Weighted clusters for a compass-type model on the J₁–J₂–J₃ honeycomb lattice, K = (−1, −0.8, −0.8)

Spins 1/2 with Pauli matrices σ = (X, Y, Z) sit on the infinite J₁–J₂–J₃ honeycomb lattice. Its 2D cell has two sites (A1, A2), and A2(−1,0) is A2 shifted by (−1,0) cells. Each cell's twelve bonds form three symmetry classes:
class 1, K₁ = −1: x-bonds A1–A2, A1–A2(−1,0), A1–A2(0,−1) (first neighbours, making a connected net)
class 2, K₂ = −0.8: y-bonds A1–A1(1,0), A1–A1(0,1), A1–A1(1,−1); z-bonds A2–A2(1,0), A2–A2(0,1), A2–A2(1,−1) (second neighbours, making separate nets)
class 3, K₃ = −0.8: x-bonds A1–A2(1,−1), A1–A2(−1,1), A1–A2(−1,−1) (third neighbours, making separate nets)
H = Σ K σᵞᵢσᵞⱼ counts each bond once. Here γ is the bond's own axis. Bound the ground-state energy per site, e.

Bounds are rounded outwards (lower ones down, upper ones up), and a tiny safety margin can shift even round values. Unless stated otherwise, gaps and percentages come from the printed numbers.

Let k₁, k₂, k₃ be the means of ⟨σᵞσᵞ⟩ over each class. Then e = −1.5 k₁ − 2.4 k₂ − 1.2 k₃. A symmetry that permutes the bonds' axes permutes X, Y and Z with them, by a rotation that includes time reversal if the permutation is odd. A site's half of its bonds splits by axis into anticommuting sums, with norms (2.7, 2.4) at A1. Their squares add, so e ≥ −√(2.7² + 2.4²) ≥ −3.6125.

Any state bounds e from above. These repeat a unit along the given cell vectors, perhaps with commuting or disjoint gates on top, so that interval arithmetic can evaluate them on the infinite lattice.
optimized unit | repeated by | e ≤
two unentangled spins | (1,0) (0,1) | −2.7 + 10⁻⁶
two spins with 12 commuting gates exp(−iθSᶻSᶻ), one a bond, in local axes | (1,0) (0,1) | −2.8029
one 16-site cluster | (3,−2) (1,2) | −2.7595
one 16-site cluster joined by four 4-site gates | (3,−2) (1,2) | −2.7740

For Anderson's cluster bound, spread one cell's total couplings, −3 for k₁, −4.8 for k₂ and −2.4 for k₃, over the matching terms in a cluster, to make an operator W. Averaged over its symmetry copies, ⟨W⟩ = 2e in the ground state, so e ≥ λ/2 for its lowest eigenvalue λ. The weights can be tuned, and other terms added with weights that cancel over equivalent places, since neither changes that average. These are six of 50 clusters tried with tuned weights, each the best trade-off of bound and simplicity in its size range, except IV, picked as a weaker contrast:
I, A1 with four of its twelve neighbours: A1, A2(−1,0), A2(0,−1), A1(−1,0), A1(0,−1)
II, A1 with six of its twelve neighbours: A1, A2, A2(−1,0), A2(0,−1), A2(−1,−1), A1(−1,0), A1(0,−1)
III, A1 with eight of its twelve neighbours: A1, A2, A2(−1,0), A2(0,−1), A2(−1,−1), A1(−1,0), A1(0,−1), A1(1,0), A1(0,1)
IV, a class-2 triangle with six of its 19 neighbours: A1, A1(1,0), A1(0,1), A2(1,0), A2(−1,0), A2(0,1), A2(0,−1), A2(1,−1), A2(−1,1)
V, a tetrahedron with seven of its 20 neighbours: A1, A2, A1(1,0), A1(1,−1), A1(0,1), A2(0,1), A2(−1,1), A2(1,0), A2(−1,0), A1(1,1), A1(−1,1)
VI, a tetrahedron with nine of its 20 neighbours: A1, A2, A1(1,0), A1(1,−1), A1(0,1), A2(0,−1), A2(1,−1), A2(1,0), A2(−1,0), A1(1,1), A1(−1,1), A1(−1,0), A1(2,0)

The table has certified lower bounds on e, with the number of free weights in brackets. The gap is from a row's best bound to the best trial state's energy, relative to that energy's magnitude, 2.8029.
cluster | sites | bonds by class | equal weights | tuned weights | added pair terms | added four-site terms | gap | seconds
I | 5 | 4+4+2 | −3.2487 | −3.2289 (3) | −3.1021 (11) | −3.1021 (30) | 11% | 0.2
II | 7 | 7+8+3 | −3.0675 | −3.0456 (8) | −3.0316 (27) | −3.0312 (174) | 8.1% | 2
III | 9 | 9+11+5 | −2.9973 | −2.9666 (12) | −2.9447 (46) | not run | 5.1% | 3
IV | 9 | 6+9+6 | −3.0473 | −3.0309 (2) | −3.0174 (9) | −3.0068 (19) | 7.3% | 1
V | 11 | 11+16+7 | −2.9592 | −2.9172 (16) | −2.9089 (76) | not run | 3.8% | 43
VI | 13 | 13+20+9 | −2.9503 | −2.8942 (20) | −2.8593 (104)* | not run | 2.0% | 73
A * marks a search that stopped early. On VI, tuned weights close 38% of the gap from −2.9503 and added pair terms 24%.

Number the sites of III from 1 to 9. Each row's terms share its weight evenly.
for | terms | equal weight | mean in a ground state of that W | tuned weight
k₁ | 1–2 | −1/3 | 0.778 | −0.6
k₁ | 1–3, 1–4 | −2/3 | 0.769 | −1.9
k₁ | 2–8, 2–9 | −2/3 | 0.800 | 0
k₁ | 3–6, 4–7 | −2/3 | 0.817 | −0.6
k₁ | 5–6, 5–7 | −2/3 | 0.840 | 0.1
k₂ | 1–6, 1–7 | −48/55 | 0.330 | −1.2
k₂ | 1–8, 1–9 | −48/55 | 0.379 | −1.2
k₂ | 2–3, 2–4 | −48/55 | 0.332 | −0.8
k₂ | 3–4 | −24/55 | 0.318 | −0.7
k₂ | 3–5, 4–5 | −48/55 | 0.318 | −0.8
k₂ | 6–7 | −24/55 | 0.343 | −0.1
k₂ | 8–9 | −24/55 | 0.433 | 0
k₃ | 1–5 | −0.48 | 0.787 | −0.7
k₃ | 3–7, 4–6 | −0.96 | 0.821 | −0.8
k₃ | 3–9, 4–8 | −0.96 | 0.787 | −0.9
Equal weights let k₂ be 0.318 on 3–5 but 0.433 on the equivalent 8–9. Tuning gives these two terms the weights −0.40 and 0, and both means become 0.352 in a mixture of the tuned W's lowest states. With these rounded weights, interval Cholesky factorization proves W ≥ −5.9341, so e ≥ −2.9671. The table's −2.9666 comes from a separate certificate, with the weights tuned to seven decimals.

That optimum still tells apart operators that the lattice makes equivalent. Added terms equalize the sets (a), (b) and (c) in turn, each the best of up to four tried, using 13 of the 34 further free weights.
set | added terms | mean just before its turn | weight
(a) | X₁X₆, X₁X₇ | 0.794 | −1.51
(a) | X₁X₈, X₁X₉ | 0.790 | −0.923
(a) | X₂X₃, X₂X₄ | 0.829 | −0.276
(a) | X₃X₄ | 0.823 | 0.755
(a) | X₃X₅, X₄X₅ | 0.829 | 1.23
(a) | X₆X₇ | 0.813 | 0.422
(a) | X₈X₉ | 0.802 | 0.302
(b) | Z₁Z₆, Z₁Z₇ | −0.151 | −0.724
(b) | Z₁Z₈, Z₁Z₉ | −0.151 | −0.099
(b) | Y₂Y₃, Y₂Y₄ | −0.152 | −0.467
(b) | Y₃Y₄ | −0.149 | 0.19
(b) | Y₃Y₅, Y₄Y₅ | −0.150 | 0.287
(b) | Z₆Z₇ | −0.147 | 0.444
(b) | Z₈Z₉ | −0.148 | 0.369
(c) | X₂X₆, X₂X₇ | 0.776 | 0.246
(c) | X₃X₈, X₄X₉ | 0.765 | −0.246
The 15 earlier weights are now −0.978, −2.026, 0.103, −0.239, 0.14, −2.587, −2.063, −0.652, −0.107, −0.171, 0.462, 0.318, −1.556, −0.402, −0.442. With this rounding, W ≥ −5.8915, so e ≥ −2.9458, a gain of 0.0213. With unrounded weights, the three steps bring 91%, 6% and 3% of the gain. The table's −2.9447 comes from a separate certificate, with all 46 free weights tuned to seven decimals.

The best lower bound is the table's entry for VI with added pair terms, whose certificate isn't printed. So −2.8593 ≤ e ≤ −2.8029, which is 0.1029 to 0.1593 below the unentangled state's −2.7. Diagonalizing 16 sites with periods (3,−2) (1,2) gives an uncertified −2.8472.
uncertified mean | optimum of cluster VI | best trial state | difference × coefficient in e
k₁ | 0.8223 | 0.9566 | −0.2015
k₂ | 0.2604 | 0.0918 | 0.4046
k₃ | 0.8332 | 0.9566 | −0.1481
The last column adds up to 0.0550, which differs from cluster VI's gap of 0.0564 as its optimum's means are only approximate.

Retuning cluster V, without added terms, at other values of K₂ gives these bounds, beside its uncertified means:
K₂ | e ≥ | k₁ | k₂ | k₃
−1.4 | −4.3042 | 0.10 | 0.96 | 0.10
−1.2 | −3.7367 | 0.15 | 0.92 | 0.15
−1 | −3.2179 | 0.35 | 0.75 | 0.36
−0.6 | −2.8001 | 0.95 | 0.14 | 0.95
−0.4 | −2.7394 | 0.98 | 0.07 | 0.98
0 | −2.7001 | 1.00 | 0.00 | 1.00
Used as a trial state at another K₂, the original ground state has energy e + (3k₂)(K₂ + 0.8), which can't be below that row's bound. Since e ≤ −2.8029, K₂ = −0.4 gives k₂ ≥ (−2.7394 + 2.8029)/1.2 ≥ 0.052 and K₂ = −1 gives k₂ ≤ (−3.2179 + 2.8029)/(−0.6) ≤ 0.692.